A strict-correlation bound on the ground state of two electrons hopping on 5 sites of a square lattice

A finite lattice model has two spin-polarized electrons, at most one per site. The sites are A (0,0), B (0,1), C (0,2), D (0,3), E (1,3):

  A
  B
  C
  D E

The screened pair energy 200 exp(−r/5)/r is rounded to w = 164, 107, 67, 57, 37, 34 at squared distances r² = 1, 2, 4, 5, 9, 10. With n_i counting the particles on site i, the Hamiltonian is Ĥ = T + W, where W is the total repulsion and T hops with amplitude −t = −80 along the bonds AB, BC, CD, DE. E₀ is its lowest eigenvalue.

Bounds are rounded outwards (lower ones down, upper ones up). Gaps come from the printed numbers.

The pair energies are
    B   C   D   E
A 164  67  37  34
B     164  67  57
C         164 107
D             164

Upper bounds. Without hopping, the best configuration (list of occupied sites) is AE, with repulsion 34, so E₀ ≤ 34. A trial vector from diagonalizing 10 states gives E₀ ≤ −149.00, with ⟨n⟩ = A 0.49, B 0.44, C 0.19, D 0.50, E 0.38. Gaps are relative to the 183.00 that hopping gains.

Lower bounds. For any potential u, Ĥ = (T + Σ u_i n_i) + (W − Σ u_i n_i). The first part describes free fermions, and is at least the sum of its lowest filled levels, which are rounded down here. The second is classical, and is at least its minimum over the 10 configurations.
1. Take u = 0. The filled levels sum to −138.57 − 80.00 = −218.57. The classical minimum is 34, at AE. So E₀ ≥ −184.57 (gap 19%).
2. Take the mean field of the trial occupations, Σ_{j≠i} w_ij ⟨n_j⟩, rounded and shifted: u = (0, 51, 112, 25, 28). The filled levels sum to −89.15 − 56.32 = −145.47. The classical minimum is 67 − 112 = −45, at AC. So E₀ ≥ −190.47 (gap 23%).
3. Maximize over u, which is Kohn–Sham theory with the strictly correlated functional, and round: u = (0, 30, 80, 50, 40). The filled levels sum to −95.32 − 48.36 = −143.68. The classical minimum is 67 − 80 = −13, at AC (tied with AD, BD, BE and CE). So E₀ ≥ −156.68 (gap 4.2%).

Before u is rounded, mixtures of the free ground states and of the classical minima share one density, A 0.49, B 0.45, C 0.23, D 0.49, E 0.34 (uncertified). The determinant of the filled levels is itself a trial state, with energy at most −146.4. The gap of 7.68 has two sources: the trial vector lies 1.67 above step 3's sum of levels and 6.01 above its classical minimum. Eight of the vector's likeliest configurations are
configuration | repulsion W | Σu | W − Σu above its minimum | probability
AD | 37 | 50 | 0 | 0.247
BD | 67 | 80 | 0 | 0.225
BE | 57 | 70 | 0 | 0.174
AE | 34 | 40 | 7 | 0.160
AC | 67 | 80 | 0 | 0.080
CE | 107 | 120 | 0 | 0.040
BC | 164 | 110 | 67 | 0.037
CD | 164 | 130 | 47 | 0.030

Changing the hopping, with u optimized anew and each gap relative to that hopping's gain:
t | E₀ ≥, with u = 0 | E₀ ≥, best u | E₀ ≤ | gap
3 | 25.8 | 31.6831 | 31.7133 | 1.3%
10 | 6.6 | 20.22 | 20.90 | 5.2%
30 | −48.0 | −26.48 | −22.12 | 7.8%
80 | −184.6 | −156.68 | −149.00 | 4.2%
100 | −239.3 | −210.37 | −201.95 | 3.6%
300 | −785.7 | −754.07 | −743.04 | 1.4%